Weighted cluster bounds for the Hubbard model on the square tube at n = 7/8

Spin-½ electrons move on an infinite one-dimensional lattice with sites A, B, C and D in each cell. Each cell's bonds, with the far end's cell offset in brackets, are of two types:
  α (legs): A–A(1), B–B(1), C–C(1), D–D(1), with t = 1
  β (rungs): A–B, A–D, B–C, C–D, with t = 0.7
Each site has four bonds.

  H = −Σ_bonds t T_ij + Σ_sites U d_i,

with T_ij = Σ_σ (c†_iσ c_jσ + h.c.), n_i = n_i↑ + n_i↓ and d_i = n_i↑ n_i↓. Here U = 3. There are n = 7/8 electrons per site, or 7/2 per cell, and e is the ground-state energy per site. How well do clusters of 2 to 8 sites, and stars, bound e from below?

Bounds are rounded outwards (lower ones down, upper ones up), and levels are rounded down unless marked “about”. Unless stated otherwise, gaps and percentages come from the printed numbers.

Single bonds. Sharing each site's terms equally among its bonds writes H − μ Σ n_i, with μ = −1.5, as a sum of two-site operators h.
  α, 4 per cell: h = −T_12 + 0.75(d_1 + d_2) + 0.375(n_1 + n_2). Its covalent and even ionic singlets form [[0.75, −2], [−2, 1.5]]. With N = 0 to 4 electrons the lowest levels are 0, −0.625, 1.125 − 0.125√265 ≥ −0.9099, 0.875 and 3.
  β, 4 per cell: h = −0.7 T_12 + 0.75(d_1 + d_2) + 0.375(n_1 + n_2). Its covalent and even ionic singlets form [[0.75, −1.4], [−1.4, 1.5]]. The levels are 0, −0.325, −0.3244, 1.175 and 3.
A cell has ⟨Σ n_i⟩ = 3.5, so e ≥ [4 × (−0.9099) + 4 × (−0.325) − 1.5 × 3.5]/4 = −2.5474.

Stars. Give each site its own terms, with μ = 1, and half of each of its bonds. Its neighbours then enter through a single orbital 2, with hopping ½√(Σt²).
  Σt² = 2 × 1² + 2 × 0.7², so h = −√0.745 T_12 + 3 d_1 − n_1, with lowest levels 0, −0.5 − 0.05√398 ≥ −1.4975, −2.1610, −0.05√698 ≥ −1.3210 and 1 for N = 0 to 4.
So e ≥ [4 × (−2.1610) + 1 × 3.5]/4 = −1.2860.

Upper bounds come from trial states. Uncorrelated sites, filled at random so as to minimize just the on-site terms, have energy 0. A Hartree–Fock state in a doubled cell (local spins up to 0.16, hardly any net spin) gives e ≤ −0.8486. Matrix-product states of bond dimension 16, 40 and 100 give e ≤ −0.7038, −0.7922 and −0.8774. A gap is the distance from a lower bound to −0.8774, relative to the energy 0.8774 gained over the uncorrelated sites.

Anderson's clusters. Averaging a ground state over the lattice's symmetries keeps its energy and gives equivalent terms equal means. All sites are equivalent. So if a cluster operator h has the same total coefficient, for each type of term, as one cell of H − μ Σ n_i, then 4e − 3.5μ = ⟨h⟩, which is at least the lowest level λ of h over all sectors of particle number and Sᶻ. Each bound has its own best μ, and a cluster's means refer to a mixture of the lowest states of h with the right density. The table gives the lower bound on e when each total is shared equally, and when the shares are optimized. Sites are named by position, so B1 is site B of cell 1.
row | sites | shape | bonds | largest sector | equal weights | optimized | gap | seconds
(a) | A0 B0 A1 | path | 1α 1β | 9 | −1.9814 | −1.9342 | 120% | <0.1
(b) | A0 B0 A1 B1 | 4-ring | 2α 2β | 36 | −1.4740 | −1.4740 | 68% | <0.1
(c) | A0 A1 B1 A2 | star | 2α 1β | 36 | −1.6248 | −1.5222 | 73% | <0.1
(d) | A0 B0 A1 B1 A2 | 4-ring, one dangling site | 3α 2β | 100 | −1.4219 | −1.3227 | 51% | 0.2
(e) | A0 A1 B1 D1 A2 | star | 2α 2β | 100 | −1.4312 | −1.2833 | 46% | 0.1
(f) | A0 B0 A1 B1 A2 B2 | two 4-rings | 4α 3β | 400 | −1.3238 | −1.2611 | 44% | 0.2
(g) | A0 B0 A1 B1 C1 B2 | 4-ring, two dangling sites | 3α 3β | 400 | −1.4194 | −1.2713 | 45% | 0.5
(h) | A0 B0 C0 D0 A1 B1 C1 | three 4-rings | 3α 6β | 1225 | −1.6096 | −1.4666 | 67% | 0.9
(i) | A0 B0 C0 A1 B1 C1 B2 | two 4-rings, one dangling site | 4α 4β | 1225 | −1.4094 | −1.2516 | 43% | 1
(j) | A0 B0 C0 D0 A1 B1 C1 D1 | six 4-rings | 4α 8β | 4900 | −1.4636 | −1.4636 | 67% | 1
(k) | A0 B0 A1 B1 C1 D1 A2 B2 | three 4-rings | 4α 6β | 4900 | −1.3897 | −1.2216 | 39% | 4
With equal weights (h), (i), (j) and (k) each lose to some smaller cluster. Optimized, (d) with 5 sites beats every equal-weight row. At equal size, optimized (e) beats (d), (i) beats (h) and (k) beats (j) despite having fewer bonds.

Number the sites as listed, from 1. Row (a) has bonds α 13, β 12. Its optimized weights, at μ = 0.65, round to
  h = −4 T_13 − 2.8 T_12 + 8.48 d_1 + 0.81 d_2 + 2.71 d_3 − 1.81 n_1 − 0.44 n_2 − 0.35 n_3.
With 0, 1, 2, … electrons the lowest levels are about 0.00, −6.03, −10.009, −10.014, −9.35, −2.89, 6.80. The proved minimum gives e ≥ [−10.0136 + 0.65 × 3.5]/4 ≥ −1.9347. A separate certificate, not shown, has less rounded coefficients, and its own minimum over all particle numbers gives −1.9342.

Row (e) has bonds α 12 25, β 23 24. Its optimized weights, at μ = 0.9, round to
  h = −4(T_12 + T_25)/2 − 2.8(T_23 + T_24)/2 + 0.99(d_1 + d_5)/2 + 11 d_2 + 0.01(d_3 + d_4)/2 − 0.18(n_1 + n_5)/2 − 3.42 n_2.
The levels are about 0.00, −5.58, −8.281, −8.283, −8.284, −8.282, −8.277, −8.17, −7.83, −4.15, 4.80. The proved minimum gives e ≥ [−8.2839 + 0.9 × 3.5]/4 ≥ −1.2835. A separate certificate with less rounded coefficients gives −1.2833.

Row (f) has bonds α 13 24 35 46, β 12 34 56. Its optimized weights, at μ = 0.63, round to
  h = −4(T_13 + T_24 + T_35 + T_46)/4 − 1.17(T_12 + T_56)/2 − 1.63 T_34 + 5(d_1 + d_2 + d_5 + d_6)/4 + 7(d_3 + d_4)/2 − 0.53(n_1 + n_2 + n_5 + n_6)/4 − 1.99(n_3 + n_4)/2.
The levels are about 0.00, −3.38, −6.02, −6.66, −7.10, −7.249, −7.251, −6.14, −4.91, −3.41, −1.77, 2.18, 6.96. The proved minimum gives e ≥ [−7.2511 + 0.63 × 3.5]/4 ≥ −1.2616. A separate certificate with less rounded coefficients gives −1.2611.

Row (k) has bonds α 13 24 37 48, β 12 34 36 45 56 78. In its certificate, at μ = 0.57, h is the sum over rows of the coefficient times the average of the operators.
operators | equal share | mean at equal shares (uncertified) | optimized coefficient, rounded
T_ij on β bonds, total −2.8:
  T_12, T_78 | 1/3 | 0.56 | −0.69
  T_34 | 1/6 | 0.02 | −1.4
  T_36, T_45 | 1/3 | 0.53 | −0.7
  T_56 | 1/6 | 1.50 | −0.01
d_i, total 12:
  d_1, d_2, d_7, d_8 | 1/2 | 0.09 | 4.07
  d_3, d_4 | 1/4 | 0.18 | 7.72
  d_5, d_6 | 1/4 | 0.11 | 0.21
n_i, total −2.28:
  n_1, n_2, n_7, n_8 | 1/2 | 0.79 | −0.34
  n_3, n_4 | 1/4 | 0.95 | −1.86
  n_5, n_6 | 1/4 | 0.98 | −0.08
The terms that leave no choice add −4(T_13 + T_24 + T_37 + T_48)/4.
The levels are about 0.00, −3.11, −5.49, −6.12, −6.61, −6.83, −6.878, −6.882, −6.872, −6.75, −6.60, −5.72, −4.64, −3.15, −1.42, 2.53, 7.44. The proved minimum gives e ≥ [−6.8821 + 0.57 × 3.5]/4 ≥ −1.2218. A separate certificate with less rounded coefficients gives −1.2216. Equal weights let ⟨T_56⟩ exceed ⟨T_34⟩ by 1.48, and the optimum brings both to about 0.69.

Reweighting (k) gains 0.1681, or 33% of its gap at equal weights. By the unrounded bounds of separate runs, reweighting only T_ij gives 56% of that gain, only d_i gives 12% and only n_i gives 8%. Reweighting all but T_ij gives 18%, all but d_i gives 59% and all but n_i gives 90%.

The gap 0.3442 of (k) splits among the terms of H by the difference of their uncertified means:
term | coefficient per site | mean in the bound | in the best trial state | part of the gap
T_ij on α bonds | −1 | 1.099 | 0.758 | 0.341
T_ij on β bonds | −0.7 | 0.694 | 0.613 | 0.057
d_i | 3 | 0.121 | 0.103 | −0.054

Result: −1.2216 ≤ e ≤ −0.8774, a gap of 39%. The lower bound comes from the separate certificate for row (k). The best mean-field energy found, −0.8486, is too high by 0.0288 to 0.3730.